Quantum bond vibrations in an acyclic C₁₃H₁₅⁻ skeleton

In a Su–Schrieffer–Heeger model without Coulomb terms, 14 π electrons in all, each of spin ½, move on 13 carbon atoms, bonded along 1–2–3–4–5–6–7–8–9–10, 7–11–12–13. The one-electron matrix h has −t on each of the 12 bonds, and each t is the coordinate of its own untruncated oscillator, with the potential (t − 1)²/κ and the quantum ω. In units of an unstrained bond's hopping, κ = 1 and ω = 0.2. Enclose the ground energy E, counted from the free oscillators' zero-point energy.

Bounds are rounded outwards (lower ones down, upper ones up), and both terms of a bond's energy are rounded so as to lower it. The tables' gaps come from the printed numbers.

At t = 1, det(x + h) = x(x² − 2)(x¹⁰ − 10x⁸ + 34x⁶ − 46x⁴ + 22x² − 2). The occupied Hückel levels are −2.091, −1.756, −1.414, −1.291, −0.871, −0.342, 0, which before rounding give −15.532. A Lewis structure that doubles 1–2, 3–4, 5–6, 7–11, 9–10, 12–13, at t = 2, gives E ≤ −6·3 = −18.

At any geometry the electrons' energy is at least −tr|X| + μ, with X = h − μ, and tr|X| ≤ tr(A + XA⁻¹X)/2 for every matrix A > 0. That is quadratic in the t's, so H lies above a set of softened harmonic oscillators. For μ = 0 and a diagonal A, each atom adds −A/2. A bond gains −ct², with c the mean of 1/A on its two atoms, and its ground energy is −c/(1 − κc) + (ω/2)(√(1 − κc) − 1).
A = 2.4, as in McClelland's bound, gives E ≥ −13·1.2 − 12(0.7143 + 0.0237) = −24.456. Better, take A = 1.9 on the three atoms with one bond, 2.4 on the nine atoms with two bonds and 2.8 on the one atom with three bonds:
three bonds of type 1–2: c = 215/456, 1 − κc = 241/456, energy −0.8922 − 0.0274
six bonds of type 2–2: c = 5/12, 1 − κc = 7/12, energy −0.7143 − 0.0237
three bonds of type 2–3: c = 65/168, 1 − κc = 103/168, energy −0.6311 − 0.0217
So E ≥ −(3·1.9 + 9·2.4 + 1·2.8)/2 − 3·0.9196 − 6·0.738 − 3·0.6528 = −24.1952.

From above, relaxing the bonds to t = 1 + κp, with p the bond order, moves the levels to −3.30, −2.87, −2.38, −2.21, −1.55, −0.88, 0, at an elastic cost of 5.497. From the unrounded levels, that determinant gives E ≤ −20.903, and mixing in states with one phonon and one electron–hole pair gives E ≤ −20.994 (30 ms). The unrounded levels' HOMO–LUMO gap goes from 0.342 to 0.881. The tables give upper minus lower bound relative to the upper bound's gain over Hückel, here 5.462. The choice A = |X|, with μ at the Fermi level, makes the inequality exact at one geometry. At the relaxed one its diagonal is 1.80, 2.29, 2.11, 2.16, 2.16, 2.10, 2.49, 1.88, 2.32, 1.67, 1.88, 2.32, 1.67. The first two rows are worked above, and the last bound is a separate certificate with a full matrix A.
A | E ≥ | gap
a number | −24.456 | 63%
by number of bonds | −24.1952 | 59%
|X| with every t ≈ 1.64 | no bound: the oscillators are unstable | undefined
|X| at the relaxed geometry | no bound: the oscillators are unstable | undefined
optimized (40 ms) | −21.465 | 8.6%

The optimized A leaves frequencies of 0.33, 0.36, 0.41, 0.45, 0.48, 0.55, 0.62, 0.72, 0.74, 0.75, 0.77, 0.79 times ω. Against the determinant it loses 0.562, 10% of that in the potential's minimum and 90% in zero-point energy, while the phonon admixture gains 0.091. Uncertified:
bonds | Hückel p | relaxed t | mean t in the lower bound
1–2 | 0.86 | 1.93 | 1.89
2–3 | 0.49 | 1.36 | 1.40
3–4 | 0.76 | 1.87 | 1.79
4–5 | 0.53 | 1.39 | 1.45
5–6 | 0.77 | 1.87 | 1.78
6–7 | 0.46 | 1.35 | 1.40
7–8, 7–11 | 0.58 | 1.62 | 1.58
8–9, 11–12 | 0.57 | 1.49 | 1.50
9–10, 12–13 | 0.80 | 1.85 | 1.83

one change | range of relaxed t | E ≥, relaxed A | E ≥, optimized A | E ≤ | gap
ω = 0.03 | as above | unstable | −21.003 | −20.918 | 1.6%
ω = 0.3 | as above | unstable | −21.710 | −21.034 | 12%
ω = 0.5 | as above | unstable | −22.166 | −21.105 | 19%
ω = 1 | as above | unstable | −23.192 | −21.247 | 34%
κ = 0.1 | 1.05 to 1.09 | −16.144 | −16.142 | −16.072 | 13%
κ = 0.2 | 1.09 to 1.18 | −16.752 | −16.743 | −16.613 | 12%
κ = 0.3 | 1.13 to 1.27 | −17.356 | −17.340 | −17.155 | 11%
κ = 1.2 | 1.40 to 2.13 | unstable | −22.644 | −22.107 | 8.2%
κ = 1.5 | 1.45 to 2.43 | unstable | −24.421 | −23.789 | 7.7%